One electron in H₄³⁺, with neighbouring nuclei 1.65 bohr apart

Nuclei of charges 1, 1, 1 and 1 are fixed at the corners of a regular tetrahedron of edge 1.65 bohr. In atomic units and in the continuum, an electron has h = −∇²/2 − Σ Zₖ/rₖ. Bound its lowest level E.

Final and intermediate bounds are rounded outwards (lower ones down, upper ones up), with their coefficients and those of P rounded in the safe direction. Gaps come from the printed bounds.

1. The united atom. With kinetic shares 1/4, 1/4, 1/4, 1/4, h is an average of atoms of charge 4, so E ≥ −4²/2 = −8.

2. One function on each nucleus. With K = (κ² − ∇²)/2, each 1/rₖ is K/κ on e^(−κrₖ) and at most K/(2κ) on its K-orthogonal complement (Coulomb Sturmians). In K's inner product their normalized overlap is S = (1 + κd)e^(−κd) at distance d. So h's nth level is at least −κ²/2 if Σ Zₖ + λₙ ≤ 2κ, where λₙ is the nth largest eigenvalue of SₖₗZₗ.
At κ = 2.61, S is at most 0.0716 (d = 1.65), and λ₁ is at most the largest row sum:
nuclei 1, 2, 3 and 4: 1 + 3·0.0716 ≤ 1.215
As 4 + 1.215 ≤ 2·2.61, E ≥ −2.61²/2 ≥ −3.407.

3. Sharing between pairs of nuclei. Take a charge 1/3 from each end of 1–2, 1–3, 1–4, 2–3, 2–4, 3–4, and share the kinetic energy in proportion to charge. That makes h an average of diatomics h′ with charges 2 and 2. Let R be a diatomic's length, and r₁ and r₂ the distances to its ends. Put ξ = (r₁ + r₂)/R, η = (r₂ − r₁)/R, x = η² and ψ = (ξ + c)^σ·e^(−pξ)P(x), with σ = 4R/(2p) − 1. Then h′ψ/ψ + 2p²/R² = (GP/P − f)/(2r₁r₂), where y = 1/(ξ + c),
f = σ[2pc + σ + 1 − 2(p(c² − 1) + cσ)y + (σ − 1)(c² − 1)y²] and GP = (1 − x)(p²P − 2P′ − 4xP″) + 4xP′.
By Barta's inequality, P > 0 and GP ≥ P·max f prove that h′ is at least −2p²/R². P comes from the power series, and a polynomial is nonnegative on [0, 1] if its coefficients' running sums are.
R = 1.65, p = 2.18: σ = 6.6/4.36 − 1 ≈ 0.51376, and c = 0.89 gives f ≤ 2.772 − 0.004y + 0.052y² ≤ 2.785 for 0 < y ≤ 1/1.89. P = 1 + 0.983x + 0.256x² + 0.032x³ has GP − 2.785P = 0.0014 + 0.0075542x − 0.0079548x² + 0.1903424x³ − 0.1520768x⁴, with running sums 0.0014, 0.0089542, 0.0009994, 0.1913418, 0.039265. So h′ ≥ −2·2.18²/1.65² ≥ −3.492.
Hence E ≥ −3.492.

4. A trial state. Put (3 + 3s + s²)e^(−s) at the centre of charge, with s = 2.3r. Its kinetic energy is (3/22)·2.3², and its potential is 2.3·v(s), with v = 1/s − (1/s + 148/99 + 98s/99 + 4s²/11 + 2s³/27 + 2s⁴/297)e^(−2s).
Charge 4 at distance 1.65√(3/8): s ≤ 2.3240 and v ≥ 0.36020.
So E ≤ (3/22)·2.3² − 2.3·(4·0.36020) ≤ −2.592.

Result: −3.407 ≤ E ≤ −2.592. Relative to the trial state's total binding, 2.592, the gaps are 209% (united atom), 31.4% (Sturmians) and 34.7% (pairs of nuclei). A Gaussian basis gives −2.674 (uncertified), 0.733 above the lower bound and 0.082 below the upper. The nuclei repel by 6/1.65 ≥ 3.636, so the total is at least 0.229, above the −1/2 of separated nuclei.

Second case. Nuclei of charges 1, 1, 1 and 1 are fixed at the corners of a regular tetrahedron of edge 2 bohr.

1. The united atom. As in the last case.

2. One function on each nucleus.
At κ = 2.56, S is at most 0.0366 (d = 2), and λ₁ is at most the largest row sum:
nuclei 1, 2, 3 and 4: 1 + 3·0.0366 ≤ 1.110
As 4 + 1.110 ≤ 2·2.56, E ≥ −2.56²/2 ≥ −3.277.

3. Sharing between pairs of nuclei. Take a charge 1/3 from each end of 1–2, 1–3, 1–4, 2–3, 2–4, 3–4, and share the kinetic energy in proportion to charge. That makes h an average of diatomics h′ with charges 2 and 2.
R = 2, p = 2.53: σ = 8/5.06 − 1 ≈ 0.58103, and c = 0.896 gives f ≤ 3.553 − 0.025y + 0.049y² ≤ 3.554 for 0 < y ≤ 1/1.896. P = 1 + 1.42x + 0.51x² + 0.08x³ has GP − 3.554P = 0.0069 + 0.041698x + 0.162641x² + 0.323293x³ − 0.512072x⁴, with running sums 0.0069, 0.048598, 0.211239, 0.534532, 0.02246. So h′ ≥ −2·2.53²/2² ≥ −3.201.
Hence E ≥ −3.201.

4. A trial state. Put (3 + 3s + s²)e^(−s) at the centre of charge, with s = 2.1r. Its kinetic energy is (3/22)·2.1², and its potential is 2.1·v(s), with v = 1/s − (1/s + 148/99 + 98s/99 + 4s²/11 + 2s³/27 + 2s⁴/297)e^(−2s).
Charge 4 at distance 2√(3/8): s ≤ 2.5720 and v ≥ 0.33985.
So E ≤ (3/22)·2.1² − 2.1·(4·0.33985) ≤ −2.253.

Result: −3.201 ≤ E ≤ −2.253. Relative to the trial state's total binding, 2.253, the gaps are 255% (united atom), 45.5% (Sturmians) and 42.1% (pairs of nuclei). A Gaussian basis gives −2.340 (uncertified). The nuclei repel by 6/2 = 3, so the total is at least −0.201, above the −1/2 of separated nuclei.

Third case. Nuclei of charges 1, 1, 1 and 1 are fixed at the corners of a regular tetrahedron of edge 3 bohr.

1. The united atom. As in the last case.

2. One function on each nucleus.
At κ = 2.51, S is at most 0.0046 (d = 3), and λ₁ is at most the largest row sum:
nuclei 1, 2, 3 and 4: 1 + 3·0.0046 ≤ 1.014
As 4 + 1.014 ≤ 2·2.51, E ≥ −2.51²/2 ≥ −3.151.

3. A ball around each nucleus. For any vector field F, −∇² ≥ div F − F². Take F outward, of size Z(1 − x²) with x = r/a, in disjoint balls of radius a, and zero outside. In a ball that leaves the potential −W, with W ≤ Z²(1 − x²)²/2 + 2Zx/a + Σ Zₖ/(dₖ − ax), summed over the other nuclei at distances dₖ. That sum is convex, so it lies below its chord. The resulting quartic is convex for x ≥ 0.6, and below that x² − x⁴/2 ≥ 0.82x². Outside the balls the attraction is harmonic, so it peaks on a surface, where it's below W. Hence E ≥ −max W.
Nuclei 1, 2, 3 and 4, a = 1.5: the chord runs from 3/3 = 1 to 3/1.5 = 2, so
W ≤ 1.5 + 2.334x − x² + x⁴/2 ≤ max(1.5 + 0.6·2.334 − 0.36·0.82, 3.334) = 3.334.
So E ≥ −3.334.

4. A trial state. Put (3 + 3s + s²)e^(−s) at the centre of charge, with s = 1.5r. Its kinetic energy is (3/22)·1.5², and its potential is 1.5·v(s), with v = 1/s − (1/s + 148/99 + 98s/99 + 4s²/11 + 2s³/27 + 2s⁴/297)e^(−2s).
Charge 4 at distance 3√(3/8): s ≤ 2.7557 and v ≥ 0.32536.
So E ≤ (3/22)·1.5² − 1.5·(4·0.32536) ≤ −1.645.

Result: −3.151 ≤ E ≤ −1.645. Relative to the trial state's total binding, 1.645, the gaps are 386% (united atom), 91.6% (Sturmians) and 103% (balls). A Gaussian basis gives −1.741 (uncertified). The nuclei repel by 6/3 = 2, so the total is at least −1.151, which doesn't exclude binding below −1/2.